Pairing the squares of a quadratic Hamiltonian

A particle in the plane has coordinates x, y and momenta p, q, with [x, p] = [y, q] = i. Find the lowest energy E₀ of H = (−6y + p + q)² + (−2x + y + q)² + (3x + y)² + (2y − p)².

E₀ is rounded down, and the product state's energy is rounded up. Percentages come from the rounded numbers as printed.

Number the squared operators in order, with [Lⱼ, Lₖ] = icⱼₖ. Then Lⱼ² + Lₖ² ≥ |cⱼₖ|, the difference being (Lⱼ ± iLₖ)†(Lⱼ ± iLₖ). The pairings give
  c₁₂ = 2 − 6 − 1 = −5 and c₃₄ = −3: H ≥ 8
  c₁₃ = −3 − 1 = −4 and c₄₂ = −2 + 2 = 0: H ≥ 4
  c₁₄ = −2 and c₂₃ = −1: H ≥ 3

Rotating L₂, L₃ and L₄ keeps H, and turns the first pairing's bound into n·(e ± b) for any unit vector n, where e and b are the two columns above. A rotation of all four makes two pairs that commute with each other, so the best n is sharp. Here e + b = (−8, −4, −3) and e − b = (−2, −4, −1), with squared lengths 89 and 21. So E₀ = √89 > 9.433.

With symmetrized products, H = 13x² + 2xy − 4xq + 42y² − 16yp − 10yq + 2p² + 2pq + 2q². The best centred product state has √(13·2) + √(42·2 − 5²) = √26 + √59 < 12.781, which is 35% too high, while the best plain pairing, 8, is 15% too low.